Ising model on the centred rectangular lattice, with J₁, J₂, W and h

The infinite centred rectangular lattice consists of the integer points (x, y) with x + y even, with metric R² = x² + 2y². Each site has a spin σ = ±1, and H = Σ J σᵢσⱼ + Σ W σᵢσⱼσₖ − Σ h σᵢ, counting each pair once, with couplings labelled by symmetry class. W acts on every image of the triangle (0,0), (1,1), (0,2) (2 per site).

class | R² | example | pairs per site
1 | 3 | (0,0) to (1,1) | 2
2 | 4 | (0,0) to (2,0) | 1

Bound the ground-state energy per site, E₀, for (J₁, J₂, W, h) = (6, 1, −1, 1), (2, 2, 1, 11), (5, 4, 1, 7), (−6, 5, −1, 1) and (3, −3, 1, 15).

With spatial averages M = ⟨σ⟩, C = ⟨σᵢσⱼ⟩ and T = ⟨σᵢσⱼσₖ⟩, the energy per site is E = 2J₁C₁ + J₂C₂ + 2WT − hM. An inequality that holds in every state of a small cluster can be averaged over all the cluster's symmetry images. That makes it a linear constraint on these moments in any configuration, periodic or not. Below, a, b, c, … are the values on a cluster's sites, in order, and brackets give the classes of their pairs. Each step adds a constraint that the last optimum violates, and minimizes E again. The steps were picked from a wider search, with the final certificate known.

For (6, 1, −1, 1), E = −M + 12C₁ + C₂ − 2T. Term by term, E ≥ −16 at the moments (M, C₁, C₂, T) = (1, −1, −1, 1).
On the pair a (0,0), b (1,1) [in class 1], L₁ = ⟨(1−a)(1−b)⟩ = 1 − 2M + C₁ ≥ 0. It was −2 at the last optimum; now linear programming gives E ≥ −15 at (0, −1, −1, 1).
On the triangle a (0,0), b (2,0), c (1,1) [ac, bc in class 1; ab in 2], ⟨(a+b+c)²⟩ = 3 + 4C₁ + 2C₂ ≥ 1, as the sum is odd, so L₂ = 1 + 2C₁ + C₂ ≥ 0. It was −2; now E ≥ −13 at (0, −1, 1, 1).
On (0,0), (1,1), (0,2), add these lines, whose means follow the arrows:
  −(a + c) → −2M
  ab + bc → 2C₁
  −2abc → −2T
Over 2³ states the least sum is −2, so L₃ = 1 − M + C₁ − T ≥ 0. It was −1; now E ≥ −12 at (−1, −1, 1, 1).
On the sites of L₁, L₄ = ⟨(1+a)(1+b)⟩ = 1 + 2M + C₁ ≥ 0. It was −2; now E ≥ −11 at (0, −1, 1, 0).
The certificate is E + 11 = L₂ + 2L₃ + (1/2)L₄ + (15/2)(1 + C₁), in which no term is negative. From above, a search of periodic cells suggests σ = −1 only where x ≡ 0 mod 2 (2-site cell). Per cell 4 of 4 and 0 of 2 pairs are antiparallel, which matches the optimum, so E₀ = −11.
Relative to the ordering energy (a uniformly random configuration’s energy minus this one’s), 11, the gap went 45%, 36%, 18%, 9.1%, 0, and dropping one constraint reopens it to 18% (L₂), 18% (L₃) or 9.1% (L₄). For general couplings the multipliers are J₂ on L₂, −2W on L₃, (−2W − h)/2 on L₄ and (4J₁ − 4J₂ + 6W + h)/2 on (1 + C₁). Varying W alone, the proof holds for −7/2 ≤ W ≤ −1/2.

For (2, 2, 1, 11), E = −11M + 4C₁ + 2C₂ + 2T. With L₁ to L₄, E ≥ −11 at (1, 1, −1, −1).
On (0,0), (2,0) [in class 2], L₅ = ⟨(1−a)(1−b)⟩ = 1 − 2M + C₂ ≥ 0. It was −2; now E ≥ −23/3 at (1/3, −1/3, −1/3, −1).
On the rhombus a (1,−1), b (0,0), c (2,0), d (1,1), add:
  bc → C₂
  abd + acd → 2T
Over 2⁴ states the least sum is −1, so L₆ = 1 + C₂ + 2T ≥ 0. It was −4/3; now E ≥ −7 at (1, 1, 1, −1).
On the sites of L₃, add:
  −(a + c) → −2M
  −(ab + bc) → −2C₁
  2abc → 2T
Over 2³ states the least sum is −2, so L₇ = 1 − M − C₁ + T ≥ 0. It was −2; now E ≥ −13/2 at (1/2, 0, 0, −1/2).
The certificate is E + 13/2 = (17/4)L₁ + (9/8)L₅ + (7/8)L₆ + (1/4)L₇. Take σ = −1 only at (0,0), with periods (2,2), (2,−2) (4-site cell). Per cell 4 of 8 and 2 of 4 pairs are antiparallel, which matches the optimum, so E₀ = −13/2.
Relative to the ordering energy, 13/2, the gap went 69%, 18%, 7.7%, 0, and dropping one constraint reopens it to 131% (L₁), 23% (L₅), 18% (L₆) or 7.7% (L₇). As C₁ = (1/2)L₁ − (1/4)L₅ + (1/4)L₆ − (1/2)L₇, any configuration within ε of E₀ has −2ε ≤ C₁ ≤ (2/7)ε.

For (5, 4, 1, 7), E = −7M + 10C₁ + 4C₂ + 2T. With L₁ to L₇, E ≥ −8 at (0, −1, 1, −1).
On the sites of L₆, add:
  −(b + c) → −2M
  ab + ac + bd + cd → 4C₁
  2bc → 2C₂
  abd + acd → 2T
Over 2⁴ states the least sum is −2, so L₈ = 1 − M + 2C₁ + C₂ + T ≥ 0. It was −1; now E ≥ −19/3 at (1/3, −1/3, −1/3, 1/3).
The certificate is E + 19/3 = (7/3)L₁ + (11/6)L₂ + (1/6)L₅ + 2L₈. Take σ = −1 only where x ≡ 0 mod 3 (3-site cell). Per cell 4 of 6 and 2 of 3 pairs are antiparallel, which matches the optimum, so E₀ = −19/3.
Relative to the ordering energy, 19/3, the gap went 26%, 0, and dropping one constraint reopens it to 11% (L₁), 2.6% (L₅) or 26% (L₈). Dropping just L₂ costs nothing. The simpler choice of σ = −1 only where x ≡ 0 mod 2 (2-site cell) has moments (0, −1, 1, 0), so the certificate's nonzero term is L₅ = 2, and it lies (1/6)·2 = 1/3 above the lower bound.

For (−6, 5, −1, 1), E = −M − 12C₁ + 5C₂ − 2T. With L₁ to L₈, E ≥ −19 at (0, 1, −1, 1).
On the sites of L₂, (a+b−c)² ≥ 1 gives L₉ = 1 − 2C₁ + C₂ ≥ 0. It was −2; now E ≥ −10 at (1, 1, 1, 1).
The certificate is E + 10 = (1/2)L₅ + (9/2)L₉ + 3(1 − C₁) + 2(1 − T). Take σ = +1 everywhere. Per cell 0 of 2 and 0 of 1 pairs are antiparallel, which matches the optimum, so E₀ = −10.
Relative to the ordering energy, 10, the gap went 90%, 0, and dropping one constraint reopens it to 90% (L₉). Dropping just L₅ costs nothing. For general couplings the multipliers are h/2 on L₅, (2J₂ − h)/2 on L₉, h − 2J₁ − 2J₂ on (1 − C₁) and −2W on (1 − T). Varying J₂ alone, the proof holds for 1/2 ≤ J₂ ≤ 13/2.

For (3, −3, 1, 15), E = −15M + 6C₁ − 3C₂ + 2T. With L₁ to L₉, E ≥ −12 at (1/3, −1/3, 1, −1).
The certificate is E + 12 = 7L₁ + L₇ + 3(1 − C₂) + (1 + T). Take σ = −1 only where y ≡ 0 mod 3 (3-site cell). Per cell 4 of 6 and 0 of 3 pairs are antiparallel, which matches the optimum, so E₀ = −12.
Relative to the ordering energy, 12, dropping one constraint reopens the gap to 72% (L₁) or 17% (L₇). For general couplings the multipliers are (2J₁ + h)/3 on L₁, (h − 4J₁)/3 on L₇, −J₂ on (1 − C₂) and (4J₁ + 6W − h)/3 on (1 + T). Varying h alone, the proof holds for 12 ≤ h ≤ 18. Above 18 the structure is beaten by σ = +1 everywhere, with moments (1, 1, 1, 1).

The searches whose results were kept took 0.4 s.